Exactly solvable pieces for the spin-1/2 Heisenberg model on a modulated body-centred cubic lattice, J = (1, 1, 2/3, 1/3)

Spins 1/2 sit on an infinite body-centred cubic lattice with a periodic pattern of couplings. Its 3D cell has four sites (A1, A2, B, C), and B(0,0,−1) is B shifted by (0,0,−1) cells. Each cell's 16 bonds form four symmetry classes:
class 1, J₁ = 1: A1–B, A1–B(0,0,−1), A1–B(1,1,0), A2–B, A2–B(1,1,0), A2–B(1,1,1) (making sheets)
class 2, J₂ = 1: A1–C(−1,0,0), A1–C(0,1,0), A1–C(0,1,1), A2–C, A2–C(0,0,1), A2–C(1,1,1) (making sheets)
class 3, J₃ = 2/3: A1–C, A2–C(0,1,1) (making three-site paths)
class 4, J₄ = 1/3: A1–B(0,1,0), A2–B(1,0,0) (making three-site paths)
H = Σ J Sᵢ·Sⱼ counts each bond once, with ħ = 1. Bound the ground-state energy per site, e.

Decimal bounds are rounded outwards (lower ones down, upper ones up). Gaps and percentages come from the printed numbers.

Let cₖ be the mean of ⟨S·S⟩ over class k. The classes have 3/2, 3/2, 1/2 and 1/2 bonds per site, so e = (3/2)c₁ + (3/2)c₂ + (1/3)c₃ + (1/6)c₄. An operator inequality on a small piece, averaged over its symmetry copies, constrains c₁, c₂, c₃ and c₄ in any state. Minimizing e under such constraints gives a lower bound. A piece's sites are numbered as listed, and a sum of spins shares its letter with its quantum number.

Single bonds allow −3/4 ≤ c₁, c₂, c₃, c₄ ≤ 1/4, so e ≥ −21/8, with the optimum c = (−3/4, −3/4, −3/4, −3/4).

Stars.
(a) On the seven-arm star {A1, B, C, B(0,0,−1), C(−1,0,0), C(0,1,0), B(1,1,0), C(0,1,1)}, K = S₂+…+S₈ and T = S₁+K give S₁·K = (1/2)T(T+1) − (1/2)K(K+1) − 3/8, with minimum −9/4 at (K, T) = (7/2, 3) (next −7/4 at (5/2, 2), then −5/4 at (3/2, 1)). Its bonds 1–2, 1–4, 1–7 (class 1), 1–5, 1–6, 1–8 (class 2) and 1–3 (class 3) give 3c₁ + 3c₂ + c₃ ≥ −9/4, which the last optimum's −21/4 violates.
(b) The seven-arm star {A1, B, B(0,1,0), B(0,0,−1), C(−1,0,0), C(0,1,0), B(1,1,0), C(0,1,1)} has the levels of (a). Its bonds 1–2, 1–4, 1–7 (class 1), 1–5, 1–6, 1–8 (class 2) and 1–3 (class 4) give 3c₁ + 3c₂ + c₄ ≥ −9/4, which the last optimum's −21/4 violates.
By (a) and (b), e = (1/3)(3c₁ + 3c₂ + c₃) + (1/6)(3c₁ + 3c₂ + c₄) ≥ −3/4 − 3/8 = −9/8, now at c = (−1/3, −1/3, −1/4, −1/4).

Complete multipartite pieces.
(c) On the square {A1, A2(−1,0,0), C(−1,0,0), C(0,1,1)} (opposite corners first), K = S₁+S₂, L = S₃+S₄ and T = K+L give K·L = (1/2)T(T+1) − (1/2)L(L+1) − (1/2)K(K+1), with minimum −2 at (K, L, T) = (1, 1, 0) (next −1 at (1, 1, 1)). Its four bonds of class 2 give 4c₂ ≥ −2, which the last optimum's −4/3 satisfies.
They gain nothing, as c = (−1/3, −1/3, −1/4, −1/4) still satisfies all 16 inequalities kept for these pieces. The others aren't listed here.

Trial states give upper bounds.
Put B and C down and A1 and A2 up in every cell. Then 6 of 6, 6 of 6, 2 of 2 and 2 of 2 bonds are antiparallel, so c = (−1/4, −1/4, −1/4, −1/4) and e ≤ −7/8 = −0.875.
On each antiparallel bond of class 1, 2 or 3, with i up and j down, now apply exp(−2iθ SˣᵢSʸⱼ), and write s = sin θ, u = cos θ. These gates commute, and a partner of spin S shortens a site's mean spin by u^(2S). Summing 2S over a site's partners gives m = 7 (A1, A2), 6 (B) and 8 (C). With g = uᵐ⁻¹, a gated bond's ⟨S·S⟩ is multiplied by gᵢgⱼ + s(gᵢ + gⱼ), and any other's by u^(2S) for each partner that its ends don't share:
  c₁ = −(1/4)u¹¹ − (1/4)su⁵ − (1/4)su⁶
  c₂ = −(1/4)u¹³ − (1/4)su⁶ − (1/4)su⁷
  c₃ = −(1/4)u¹³ − (1/4)su⁶ − (1/4)su⁷
  c₄ = −(1/4)u¹³
At s = 0.14, c ≈ (−0.29050, −0.28546, −0.28546, −0.21982) and e ≤ −0.9957.

Each row keeps the pieces above it, except in the last column. Gaps run from the exact fractions above to the −0.9957 of the gated state, relative to its magnitude.
pieces added | inequalities kept for these pieces (the strongest for each left side) | e ≥ | gap | e ≥ from these and single bonds
single bonds | 8 | −2.6250 | 164% | −2.6250
stars | 40 | −1.1250 | 13% | −1.1250
complete multipartite pieces | 16 | −1.1250 | 13% | −1.5000
The last column also rests on:
  4c₁ + c₂ + c₃ ≥ −5/2, from equal weights on the complete bipartite graph of 2 + 3 sites {A1, A2, B, C, B(1,1,0)}
  c₁ + 4c₂ + c₄ ≥ −5/2, from equal weights on the complete bipartite graph of 2 + 3 sites {A1, A2(−1,0,0), B, C(−1,0,0), C(0,1,1)}
  for complete multipartite pieces, e = (1/8)(4c₂) + (1/3)(4c₁ + c₂ + c₃) + (1/6)(c₁ + 4c₂ + c₄) ≥ −1/4 − 5/6 − 5/12 = −3/2
Of the inequalities kept in all rows together, 51 aren't printed above, as no bound in the table needs them.

So −1.1250 ≤ e ≤ −0.9957. The gated state leaves slack 0.2367 in (a) and 0.3023 in (b). Multiplied by 1/3 and 1/6, that is 61% and 39% of the gap of 0.1293. With e ≤ −0.9957, single bonds and the lettered inequalities force c₁ ≤ 0.087; c₂ ≥ −0.500.

Varying J₃ alone also uses:
  2c₂ + 2c₃ ≥ −3/2, from equal weights on the four-arm star {C, A1, A2, A1(1,0,0), A2(0,−1,−1)}
  3c₁ + c₃ + c₄ ≥ −7/4, from equal weights on the five-arm star {A1, B, C, B(0,1,0), B(0,0,−1), B(1,1,0)}
  3c₁ + 3c₂ ≥ −2, from equal weights on the six-arm star {A1, B, B(0,0,−1), C(−1,0,0), C(0,1,0), B(1,1,0), C(0,1,1)}
  6c₁ + 2c₄ ≥ −5/2, from equal weights on the eight-arm star {B, A1, A2, A1(0,−1,0), A1(0,0,1), A2(−1,0,0), A1(−1,−1,0), A2(−1,−1,0), A2(−1,−1,−1)}
  6c₂ + 2c₃ ≥ −5/2, from equal weights on the eight-arm star {C, A1, A2, A1(1,0,0), A1(0,−1,0), A2(0,0,−1), A1(0,−1,−1), A2(0,−1,−1), A2(−1,−1,−1)}
The bound is then a broken line:
J₃ | optimal c | e ≥
0 to 1 | (−1/3, −1/3, −1/4, −1/4) | −25/24 − (1/8)J₃
1 to 2 | (−1/3, −1/4, −1/2, −1/4) | −11/12 − (1/4)J₃